Weighted clusters for the spin-1/2 XXZ model on a four-coordinated tetragonal net, J = (1, 0.5), Δ = 0.5

Spins 1/2 sit on an infinite four-coordinated tetragonal net. Its 3D cell has four sites (A1 to A4), and A4(0,0,−1) is A4 shifted by (0,0,−1) cells. Each cell's eight bonds form two symmetry classes:
class 1, J₁ = 1: A1–A2, A1–A3, A2–A4(0,0,−1), A3–A4 (making chains)
class 2, J₂ = 0.5: A1–A4(1,0,0), A1–A4(1,0,−1), A2–A3(0,1,0), A2–A3(0,1,−1) (making chains)
H = Σ J (SˣᵢSˣⱼ + SʸᵢSʸⱼ + Δ SᶻᵢSᶻⱼ) counts each bond once, with Δ = 0.5 and ħ = 1. Bound the ground-state energy per site, e.

Bounds are rounded outwards (lower ones down, upper ones up). Unless stated otherwise, gaps and percentages come from the printed numbers.

Let t₁, t₂ be the means of ⟨SˣSˣ + SʸSʸ⟩ over each class and z₁, z₂ those of ⟨SᶻSᶻ⟩ over each class. Then e = t₁ + 0.5 t₂ + 0.5 z₁ + 0.25 z₂. One bond splits by its total Sᶻ, with levels −0.625, 0.375, 0.125 in class 1; −0.3125, 0.1875, 0.0625 in class 2. Term by term, e ≥ −0.625 − 0.3125 = −0.9375.

Any state bounds e from above. These repeat a unit along the given cell vectors, perhaps with commuting or disjoint gates on top, so that interval arithmetic can evaluate them on the infinite lattice.
optimized unit | repeated by | e ≤
eight unentangled spins | (1,1,0) (1,−1,0) (0,0,1) | −0.375 + 10⁻⁶
eight spins with 16 commuting gates exp(−iθSᶻSᶻ), one a bond, in local axes | (1,1,0) (1,−1,0) (0,0,1) | −0.4493
one 16-site cluster | (1,1,1) (1,−1,1) (0,0,2) | −0.4369
one 16-site cluster joined by three 4-site gates | (1,1,1) (1,−1,1) (0,0,2) | −0.4466

For Anderson's cluster bound, spread one cell's total couplings, 4 for t₁, 2 for t₂, 2 for z₁ and 1 for z₂, over the matching terms in a cluster, to make an operator W. Averaged over its symmetry copies, ⟨W⟩ = 4e in the ground state, so e ≥ λ/4 for its lowest eigenvalue λ. The weights can be tuned, and other terms added with weights that cancel over equivalent places, since neither changes that average. These are six of 50 clusters tried with tuned weights, each the best trade-off of bound and simplicity in its size range, except V, picked as a weaker contrast:
I, A1 with its four neighbours: A1, A4(1,0,0), A4(1,0,−1), A2, A3
II, a class-1 bond with its six neighbours: A1, A2, A3(0,1,0), A4(1,0,−1), A3, A4(0,0,−1), A4(1,0,0), A3(0,1,−1)
III, a class-1 bond with its six neighbours and two further sites: A1, A2, A3(0,1,0), A4(1,0,−1), A3, A4(0,0,−1), A4(1,0,0), A3(0,1,−1), A4, A3(0,0,−1)
IV, a class-1 bond with its six neighbours and four further sites: A1, A2, A3(0,1,0), A4(1,0,−1), A3, A4(0,0,−1), A4(1,0,0), A3(0,1,−1), A4, A3(0,0,−1), A1(−1,0,0), A2(0,−1,0)
V, a class-2 bond with its six neighbours and four further sites: A1, A4(1,0,0), A1(0,0,1), A4(1,0,−1), A3, A3(1,0,0), A2, A2(1,0,1), A2(1,0,0), A2(0,0,1), A3(0,1,0), A3(1,1,0)
VI, a class-1 bond with its six neighbours and six further sites: A1, A2, A3(0,1,0), A4(1,0,−1), A3, A4(0,0,−1), A4(1,0,0), A3(0,1,−1), A4, A3(0,0,−1), A1(−1,0,0), A2(0,−1,0), A1(0,1,0), A2(1,0,0)

The table has certified lower bounds on e, with the number of free weights in brackets. The gap is from a row's best bound to the best trial state's energy, relative to that energy's magnitude, 0.4493.
cluster | sites | bonds by class | equal weights | tuned weights | added pair terms | added four-site terms | gap | seconds
I | 5 | 2+2 | −0.5245 | none free | none free | none free | 17% | <0.1
II | 8 | 3+4 | −0.5247 | −0.5040 (4) | −0.5022 (8) | −0.5022 (30) | 12% | 0.6
III | 10 | 5+4 | −0.5461 | −0.4961 (6) | −0.4892 (22) | not run | 8.9% | 1
IV | 12 | 5+8 | −0.5133 | −0.4911 (10) | −0.4830 (42) | not run | 7.5% | 5
V | 12 | 6+7 | −0.5777 | −0.5028 (10) | −0.4857 (34) | not run | 8.1% | 5
VI | 14 | 7+8 | −0.5655 | −0.4875 (12) | −0.4790 (54) | not run | 6.6% | 36
On VI, tuned weights close 67% of the gap from −0.5655 and added pair terms 7.3%.

Number the sites of VI from 1 to 14. Each row's terms share its weight evenly.
for | terms | equal weight | mean in a ground state of that W | tuned weight
t₁ | 1–2 | 4/7 | −0.293 | 1.65
t₁ | 1–5, 2–6 | 8/7 | −0.266 | 2.05
t₁ | 3–13, 4–14 | 8/7 | −0.490 | 0.04
t₁ | 5–9, 6–10 | 8/7 | −0.350 | 0.26
t₂ | 1–4, 2–3 | 0.5 | −0.086 | 1.12
t₂ | 1–7, 2–8 | 0.5 | −0.297 | 0.63
t₂ | 5–12, 6–11 | 0.5 | −0.242 | 0.35
t₂ | 9–11, 10–12 | 0.5 | −0.310 | −0.1
z₁ | 1–2 | 2/7 | −0.096 | 0.46
z₁ | 1–5, 2–6 | 4/7 | −0.084 | 0.69
z₁ | 3–13, 4–14 | 4/7 | −0.241 | 0.25
z₁ | 5–9, 6–10 | 4/7 | −0.137 | 0.6
z₂ | 1–4, 2–3 | 0.25 | −0.019 | 0.21
z₂ | 1–7, 2–8 | 0.25 | −0.091 | 0.64
z₂ | 5–12, 6–11 | 0.25 | −0.064 | 0.02
z₂ | 9–11, 10–12 | 0.25 | −0.108 | 0.13
Equal weights let t₁ be −0.490 on 3–13 but −0.266 on the equivalent 1–5. Tuning gives these two terms the weights 0.020 and 1.0, and both means become −0.306 in a mixture of the tuned W's lowest states. For total Sᶻ = 0, 1, 2, 3, 4, W's lowest levels are −1.9499, −1.9435, −1.9183, −1.8577, −1.7393, and no other sector goes below the least of them. With these rounded weights, interval Cholesky factorization proves W ≥ −1.9500, so e ≥ −0.4875.

That optimum still tells apart operators that the lattice makes equivalent. Added terms equalize the sets (a), (b) and (c) in turn, each the best of up to four tried, using five of the 42 further free weights.
set | added terms | mean just before its turn | weight
(a) | SˣSˣ + SʸSʸ on 1–11, 2–12 | −0.188 | 0.28
(a) | SˣSˣ + SʸSʸ on 3–5, 4–6 | −0.210 | −0.13
(a) | SˣSˣ + SʸSʸ on 7–9, 8–10 | −0.267 | −0.15
(b) | SˣSˣ + SʸSʸ on 3–8, 4–7 | 0.253 | 0.19
(b) | SˣSˣ + SʸSʸ on 5–10, 6–9 | 0.200 | −0.19
(c) | SˣSˣ + SʸSʸ on 1–10, 2–9 | −0.194 | 0.19
(c) | SˣSˣ + SʸSʸ on 5–6 | −0.213 | −0.15
(c) | SˣSˣ + SʸSʸ on 7–14, 8–13 | −0.236 | −0.04
The 16 earlier weights are now 1.91, 1.84, 0.06, 0.19, 1.18, 0.79, 0.17, −0.14, 0.33, 1.09, 0.12, 0.46, 0.22, 0.56, 0.05, 0.17. With this rounding, W ≥ −1.9346, so e ≥ −0.4837, a gain of 0.0038. With unrounded weights, the three steps bring 49%, 36% and 15% of the gain. The table's −0.4790 comes from a separate certificate, with all 54 free weights tuned to seven decimals.

The best lower bound is the table's entry for VI with added pair terms, whose certificate isn't printed. So −0.4790 ≤ e ≤ −0.4493, which is 0.0743 to 0.1040 below the unentangled state's −0.375. Quantum Monte Carlo on 1152 sites at temperature 1/40 gives an uncertified −0.4570 ± 0.0002, 74% of the way from the lower bound to the upper.
uncertified mean | optimum of cluster VI | best trial state | difference × coefficient in e
t₁ | −0.3047 | −0.2919 | 0.0128
t₂ | −0.2354 | −0.2265 | 0.0045
z₁ | −0.0914 | −0.0744 | 0.0085
z₂ | −0.0433 | −0.0279 | 0.0039
The last column adds up to 0.0297, which is cluster VI's gap.

Retuning cluster IV, without added terms, at other values of Δ gives these bounds, beside its uncertified means:
Δ | e ≥ | t₁ | t₂ | z₁ | z₂
−0.1 | −0.4303 | −0.30 | −0.27 | −0.07 | −0.03
0.1 | −0.4484 | −0.31 | −0.26 | −0.08 | −0.04
0.3 | −0.4685 | −0.31 | −0.26 | −0.09 | −0.04
0.7 | −0.5167 | −0.30 | −0.24 | −0.11 | −0.06
0.9 | −0.5472 | −0.29 | −0.21 | −0.13 | −0.08
1.3 | −0.6328 | −0.23 | −0.13 | −0.18 | −0.17
Used as a trial state at another Δ, the original ground state has energy e + (z₁ + 0.5 z₂)(Δ − 0.5), which can't be below that row's bound. Since e ≤ −0.4493, Δ = 1.3 gives z₁ + 0.5 z₂ ≥ (−0.6328 + 0.4493)/0.8 ≥ −0.230 and Δ = −0.1 gives z₁ + 0.5 z₂ ≤ (−0.4303 + 0.4493)/(−0.6) ≤ −0.031.